Be₂⁷⁺ at a bond length of 2.5, lowest δu state: bounding the mean inverse distance from a nucleus from both sides by a moment bootstrap

An electron moves around two fixed nuclei on the z axis: A, of charge 4, at z = −1.25, and B, of charge 4, at z = 1.25. Its distances are a from A and b from B. E is the lowest level with angular momentum 2 about the z axis that is odd in z. In atomic units, without the constant Coulomb energy between A and B,
  H = −∇²/2 + V, with V = −4/a − 4/b.
Take it as known from a trial state that E ≤ −1.88136. The trial state's other means are not bounds, however. The task is to bound the mean inverse distance from a nucleus in the exact state, without a basis set.

The configurations are |a − b| ≤ 2.5 ≤ a + b. Let c = (a² + b² − 6.25)/(2ab), the cosine of the angle between the directions to A and B. Also z = (a² − b²)/5. The lowest state is unique and has no nodes beyond those that its symmetry forces, so it is χ times a function of a and b that is symmetric in a and b, where χ = (x + iy)²z. As ∇²χ = 0, ∇²(χf) = χΔf, where Δf = ∇²f + 2∇χ·∇f/χ. Then
  |∇a|² = 1, |∇b|² = 1, ∇a·∇b = c, Δa = 5/(2az) + 8/a, Δb = 8/b − 5/(2bz).
The quantity to bound is the mean of O = 1/(2a) + 1/(2b). In the trial state, which comes from a large variational calculation, this mean is about 0.4366 (computed).

Let ψ be the lowest state, ⟨X⟩ the mean of X with weight |ψ|², and g = ∇ ln(ψ/χ). For any function f, ⟨f(H − E)⟩ = 0, which after integrating by parts reads
  ⟨f|g|²/2 + f(V − E) − Δf/4⟩ = 0.
For any vector field Y, integrating by parts gives
  ⟨Y·g + div Y/2⟩ = 0,
where div includes the weight |χ|², so that div(h∇v) = ∇h·∇v + hΔv. Here Y and ∇f must stay bounded near the charges, have no jumps, and grow at most like a power, so that no boundary term is left. The bootstrap keeps a few of these identities, forgets that they come from a wave function, and allows any probability distribution of the configuration and of g that satisfies them. The bound is the most extreme mean of any allowed distribution. An identity that this distribution already satisfies can't improve it alone. One that it violates may not either, if other distributions tie with it. To prove a bound, add the identities with multipliers, so that f and Y become sums. Completing the square in g gives
  ⟨f(V − E) − Δf/4 + div Y/2 − |Y|²/(2f)⟩ ≤ 0, provided that f ≥ 0.
As f ≥ 0, this stays true with E raised to −1.88136. Call the function in these brackets U. Then if O + U ≥ C everywhere, ⟨O⟩ ≥ C, and if O − U ≤ C everywhere, ⟨O⟩ ≤ C. “Proved” means that this was verified rigorously for all configurations by Bernstein subdivision. Proved bounds are rounded outwards. Limits are for ε → 0⁺, and a vanishing probability can still add to a mean that is large there. The distributions are rounded, so they meet even the kept identities only to within about 3% of their terms.

Each round scans a list of 16 simple identities for single additions, taking each f with its matching Y. It also looks for groups, by adding all the identities up to some degree and, if they gain, dropping the least useful in turn. It sets aside additions that gain too little, are numerically doubtful, or would bring more than 6 new identities or 14 in all. Of the rest it keeps the one with the largest estimate of ln(old gap/new gap)/(n + 1), even if another has a better bound. Here n is the number of identities added, and the gap is to the trial state's mean of O. Any other additions shown are picked afterwards, and only if their bounds are worse and don't nearly tie. The tests on the distributions also come afterwards, and play no part in the choice.

First the lower bound. Start with (1) and (2):
  (1) f = 1: ⟨|g|²⟩/2 − 4⟨1/a⟩ − 4⟨1/b⟩ − E = 0.
  (2) Y = ∇a + ∇b: ⟨∇a·g⟩ + ⟨∇b·g⟩ + 5⟨1/(az)⟩/4 − 5⟨1/(bz)⟩/4 + 4⟨1/a⟩ + 4⟨1/b⟩ = 0.
With f = 0.185 and Y = 0.08∇a + 0.08∇b, ⟨O⟩ ≥ 0.278 is proved.
The allowed distribution with the smallest ⟨O⟩ is about this one (computed), which no wave function has:
  probability 1 at a = 1/ε + 2.5, b = 1/ε (far away, on the axis, on the side of B), with g = −0.432∇a − 0.432∇b
  probability 0.56ε at a = 2.5 + ε, b = ε (at B), with g = −0.432∇a − 0.432∇b

Round 1. Some of the candidate identities, tested on this distribution with E = −1.88136:
  (3) f = a + b: ⟨(a + b)|g|²⟩/2 − 5⟨1/(az)⟩/8 + 5⟨1/(bz)⟩/8 − 2⟨1/a⟩ − 2⟨1/b⟩ − 8 − 4⟨a/b⟩ − 4⟨b/a⟩ − E⟨a + b⟩ = 0.
    Here the left side tends to +∞.
  (4) Y = a∇b + b∇a: ⟨b∇a·g⟩ + ⟨a∇b·g⟩ − 5⟨a/(bz)⟩/4 + 5⟨b/(az)⟩/4 + 4⟨a/b⟩ + 4⟨b/a⟩ + ⟨c⟩ = 0.
    Here the left side tends to −∞.
  (5) Y = a∇a + b∇b: ⟨a∇a·g⟩ + ⟨b∇b·g⟩ + 9 = 0.
    Here the left side tends to −∞.
  (6) f = ab: ⟨ab|g|²⟩/2 + 5⟨a/(bz)⟩/8 − 5⟨b/(az)⟩/8 − 2⟨a/b⟩ − 2⟨b/a⟩ − 4⟨a⟩ − 4⟨b⟩ − ⟨c⟩/2 − E⟨ab⟩ = 0.
    Here the left side tends to +∞.
  (7) Y = ab∇a + ab∇b: ⟨ab∇a·g⟩ + ⟨ab∇b·g⟩ − 5⟨a/z⟩/4 + 5⟨b/z⟩/4 + ⟨a(9 + c)⟩/2 + ⟨b(9 + c)⟩/2 = 0.
    Here the left side tends to −∞.
  (8) f = a² + b²: ⟨(a² + b²)|g|²⟩/2 − 9 − 4⟨a²/b⟩ − 4⟨a⟩ − 4⟨b²/a⟩ − 4⟨b⟩ − E⟨a² + b²⟩ = 0.
    Here the left side tends to +∞.
  (9) Y = a²∇b + b²∇a: ⟨b²∇a·g⟩ + ⟨a²∇b·g⟩ − 5⟨a²/(bz)⟩/4 + 5⟨b²/(az)⟩/4 + 4⟨a²/b⟩ + 4⟨b²/a⟩ + ⟨ac⟩ + ⟨bc⟩ = 0.
    Here the left side tends to −∞.
  (10) Y = a²∇a + b²∇b: ⟨a²∇a·g⟩ + ⟨b²∇b·g⟩ + 5⟨a/z⟩/4 − 5⟨b/z⟩/4 + 5⟨a⟩ + 5⟨b⟩ = 0.
    Here the left side tends to −∞.
Adding identities to those kept so far would give (computed):
  (3), (4) and (5): ⟨O⟩ ≥ 0.395
  (6) and (7): ⟨O⟩ ≥ 0.371
  (8), (9) and (10): ⟨O⟩ ≥ 0.411
Keep (8), (9) and (10). Leaving one of them out would give, for example (computed):
  (8) and (10) alone: ⟨O⟩ ≥ 0.339
  (8) and (9) alone: ⟨O⟩ ≥ 0.385
With f = 0.406 + 0.0218a² + 0.0218b² and Y = (0.37 + 0.012a² + 0.03b²)∇a + (0.37 + 0.03a² + 0.012b²)∇b, ⟨O⟩ ≥ 0.409 is proved.

Round 2. Some of the candidate identities:
  (11) f = a²b + ab²: ⟨(a²b + ab²)|g|²⟩/2 + 5⟨a²/(bz)⟩/8 + 5⟨a/z⟩/4 − 5⟨b²/(az)⟩/8 − 5⟨b/z⟩/4 − 2⟨a²/b⟩ − 9⟨a⟩/2 − 2⟨b²/a⟩ − 9⟨b⟩/2 − 4⟨a²⟩ − 8⟨ab⟩ − ⟨ac⟩ − 4⟨b²⟩ − ⟨bc⟩ − E⟨a²b + ab²⟩ = 0.
  (12) Y = a²b∇b + ab²∇a: ⟨ab²∇a·g⟩ + ⟨a²b∇b·g⟩ − 5⟨a²/z⟩/4 + 5⟨b²/z⟩/4 + 9⟨a²⟩/2 + 9⟨b²⟩/2 + 2⟨abc⟩ = 0.
  (13) Y = a²b∇a + ab²∇b: ⟨a²b∇a·g⟩ + ⟨ab²∇b·g⟩ + 10⟨ab⟩ + ⟨a²c⟩/2 + ⟨b²c⟩/2 = 0.
Adding identities to those kept so far would give (computed):
  (11), (12) and (13): ⟨O⟩ ≥ 0.4142
  (4): ⟨O⟩ ≥ 0.4112
  (3), (4) and (5): ⟨O⟩ ≥ 0.4349
  (7): ⟨O⟩ ≥ 0.4127
Keep (3), (4) and (5). Leaving one of them out would give, for example (computed):
  (3) and (5) alone: ⟨O⟩ ≥ 0.4218
  (3) and (4) alone: ⟨O⟩ ≥ 0.4112
With f = −0.35744 + 0.2043a + 0.2043b + 0.00155a² + 0.00155b² and Y = (−0.3174 + 0.26a + 0.13b − 0.021a² + 0.024b²)∇a + (−0.3174 + 0.13a + 0.26b + 0.024a² − 0.021b²)∇b, ⟨O⟩ ≥ 0.43485 is proved.
The allowed distribution with the smallest ⟨O⟩ is about this one (computed), which no wave function has:
  probability 0.599 at a = 4.03, b = 2.48 (on the side of B), with g = −0.853∇a − 1.1∇b
  probability 0.39 at a = 2.6, b = 1.3 (on the side of B), with g = −0.942∇a − 1.07∇b
  probability 0.011 at a = 2.9, b = 0.4 (on the axis, on the side of B), with g = −0.957∇a − 1.1∇b
  probability 0.087ε² at a = 1/ε + 2.5, b = 1/ε (far away, on the axis, on the side of B), with g = −0.968∇a − 0.968∇b

Round 3. Some of the candidate identities, tested on this distribution with E = −1.88136:
  (14) f = a³ + b³: ⟨(a³ + b³)|g|²⟩/2 − 15⟨a/z⟩/8 + 15⟨b/z⟩/8 − 15⟨a⟩/2 − 15⟨b⟩/2 − 4⟨a³/b⟩ − 4⟨a²⟩ − 4⟨b³/a⟩ − 4⟨b²⟩ − E⟨a³ + b³⟩ = 0.
    Here the left side tends to +∞.
  (15) Y = a³∇b + b³∇a: ⟨b³∇a·g⟩ + ⟨a³∇b·g⟩ − 5⟨a³/(bz)⟩/4 + 5⟨b³/(az)⟩/4 + 4⟨a³/b⟩ + 4⟨b³/a⟩ + 3⟨a²c⟩/2 + 3⟨b²c⟩/2 = 0.
    Here the left side tends to −∞.
  (16) Y = a³∇a + b³∇b: ⟨a³∇a·g⟩ + ⟨b³∇b·g⟩ + 5⟨a²/z⟩/4 − 5⟨b²/z⟩/4 + 11⟨a²⟩/2 + 11⟨b²⟩/2 = 0.
    Here the left side tends to −∞.
  (11) as above.
    Here the left side tends to +∞.
  (12) as above.
    Here the left side tends to −∞.
  (13) as above.
    Here the left side tends to −∞.
  (6) as above.
    Here the left side is 12.3 + 0.8 − 0.2 − 3.7 − 1.1 − 13.8 − 8.0 − 0.3 + 13.9 ≈ −0.1.
  (7) as above.
    Here the left side is −12.3 − 12.7 − 2.8 + 1.5 + 16.7 + 9.7 ≈ 0.1.
Adding identities to those kept so far would give (computed):
  (14), (15) and (16): ⟨O⟩ ≥ 0.43551
  (6) and (7): ⟨O⟩ ≥ 0.43508
  (7): ⟨O⟩ ≥ 0.43498
  (11), (12) and (13): ⟨O⟩ ≥ 0.43554
Keep (11), (12) and (13). Leaving one of them out would give, for example (computed):
  (11) and (12) alone: ⟨O⟩ ≥ 0.43518
  (11) and (13) alone: ⟨O⟩ ≥ 0.43520
With f = −0.22136 + 0.23a + 0.23b − 0.00427a² − 0.00427b² + 0.0005a²b + 0.0005ab² and Y = (−0.142 + 0.25a + 0.163b − 0.0228a² + 0.0196b² − 0.0013a²b + 0.002ab²)∇a + (−0.142 + 0.163a + 0.25b + 0.0196a² − 0.0228b² + 0.002a²b − 0.0013ab²)∇b, ⟨O⟩ ≥ 0.43551 is proved.

Round 4. Adding identities to those kept so far would give (computed):
  (7): ⟨O⟩ ≥ 0.43556
  (14), (15) and (16): ⟨O⟩ ≥ 0.43621
  (6) and (7): ⟨O⟩ ≥ 0.43564
Keep (14), (15) and (16). Leaving one of them out would give, for example (computed):
  (14) and (16) alone: ⟨O⟩ ≥ 0.43619
  (14) and (15) alone: no gain (meaning under about 1% of what is left to gain)
With f = −0.24171 + 0.3384a + 0.3384b − 0.043623a² − 0.043623b² + 0.0031a³ + 0.00166a²b + 0.00166ab² + 0.0031b³ and Y = (−0.08162 + 0.324a + 0.242b − 0.0694a² + 0.0015b² + 0.0054a³ − 0.002a²b + 0.006ab² − 0.0009b³)∇a + (−0.08162 + 0.242a + 0.324b + 0.0015a² − 0.0694b² − 0.0009a³ + 0.006a²b − 0.002ab² + 0.0054b³)∇b, ⟨O⟩ ≥ 0.43619 is proved.

Now the upper bound. Start with (1) and (2).
With f = 0.175 and Y = 0.4∇a + 0.4∇b, ⟨O⟩ ≤ 1.5 is proved.
The allowed distribution with the largest ⟨O⟩ is about this one (computed), which no wave function has:
  probability 1 at a = 1/ε + 2.5, b = 1/ε (far away, on the axis, on the side of B), with g = −2.29∇a − 2.29∇b
  probability 3ε at a = 2.5 + ε, b = ε (at B), with g = −2.29∇a − 2.29∇b

Round 1. Some of the candidate identities, tested on this distribution with E = −1.88136:
  (3) as above.
    Here the left side tends to +∞.
  (8) as above.
    Here the left side tends to +∞.
  (9) as above.
    Here the left side tends to −∞.
  (10) as above.
    Here the left side tends to −∞.
  (6) as above.
    Here the left side tends to +∞.
  (7) as above.
    Here the left side tends to −∞.
  (4) as above.
    Here the left side tends to −∞.
Adding identities to those kept so far would give (computed):
  (8), (9) and (10): ⟨O⟩ ≤ 0.56
  (6) and (7): ⟨O⟩ ≤ 1.04
  (3) and (4): ⟨O⟩ ≤ 0.53
Keep (3) and (4). Leaving one of them out would give, for example (computed):
  (3) alone: ⟨O⟩ ≤ 1.02
With f = 0.08 + 0.12a + 0.12b and Y = (0.35 + 0.2b)∇a + (0.35 + 0.2a)∇b, ⟨O⟩ ≤ 0.538 is proved.

Round 2. Adding identities to those kept so far would give (computed):
  (5): ⟨O⟩ ≤ 0.491
  (8), (9) and (10): ⟨O⟩ ≤ 0.500
Keep (5). With f = 0.72 + 0.011a + 0.011b and Y = (0.94 − 0.12a + 0.1b)∇a + (0.94 + 0.1a − 0.12b)∇b, ⟨O⟩ ≤ 0.493 is proved.
The allowed distribution with the largest ⟨O⟩ is about this one (computed), which no wave function has:
  probability 0.914 at a = 3.41, b = 1.78 (on the side of B), with g = −0.912∇a − 1.37∇b
  probability 0.086 at a = 1.95, b = 0.55 (between A and B, on the side of B), with g = −1.02∇a − 1.43∇b
  probability 0.0099ε at a = 1/ε + 2.5, b = 1/ε (far away, on the axis, on the side of B), with g = 0.909∇a + 0.909∇b

Round 3. Some of the candidate identities, tested on this distribution with E = −1.88136:
  (6) as above.
    Here the left side tends to +∞.
  (7) as above.
    Here the left side tends to +∞.
  (8) as above.
    Here the left side tends to +∞.
  (14) as above.
    Here the left side tends to +∞.
  (11) as above.
    Here the left side tends to +∞.
  (15) as above.
    Here the left side tends to +∞.
  (16) as above.
    Here the left side tends to +∞.
  (13) as above.
    Here the left side tends to +∞.
  (12) as above.
    Here the left side tends to +∞.
  (9) as above.
    Here the left side tends to +∞.
  (10) as above.
    Here the left side tends to +∞.
Adding identities to those kept so far would give (computed):
  (6) and (7): ⟨O⟩ ≤ 0.489
  (14), (15) and (16): ⟨O⟩ ≤ 0.483
  (6), (7), (8), (11), (13) and (14): ⟨O⟩ ≤ 0.444
  (11), (12) and (13): ⟨O⟩ ≤ 0.487
  (8), (9) and (10): ⟨O⟩ ≤ 0.481
Keep (6), (7), (8), (11), (13) and (14). Leaving one of them out would give, for example (computed):
  (6), (7), (8), (11) and (14) alone: ⟨O⟩ ≤ 0.453
  (6), (7), (8), (13) and (14) alone: ⟨O⟩ ≤ 0.459
With f = 0.9095 + 0.278a + 0.278b − 0.028a² − 0.233ab − 0.028b² + 0.0014a³ + 0.013a²b + 0.013ab² + 0.0014b³ and Y = (1.603 − 0.14a + 0.156b − 0.15ab + 0.017a²b)∇a + (1.603 + 0.156a − 0.14b − 0.15ab + 0.017ab²)∇b, ⟨O⟩ ≤ 0.4448 is proved.

Round 4. Adding identities to those kept so far would give (computed):
  (9): ⟨O⟩ ≤ 0.4437
  (15): ⟨O⟩ ≤ 0.4434
  (10): ⟨O⟩ ≤ 0.4443
  (12): ⟨O⟩ ≤ 0.4432
  (16): ⟨O⟩ ≤ 0.4443
Keep (12). With f = 0.903 + 0.269a + 0.269b − 0.044a² − 0.231ab − 0.044b² + 0.0026a³ + 0.015a²b + 0.015ab² + 0.0026b³ and Y = (1.565 − 0.14a + 0.113b − 0.166ab + 0.017a²b + 0.005ab²)∇a + (1.565 + 0.113a − 0.14b − 0.166ab + 0.005a²b + 0.017ab²)∇b, ⟨O⟩ ≤ 0.4434 is proved.

Together, 0.43619 ≤ ⟨O⟩ ≤ 0.4434.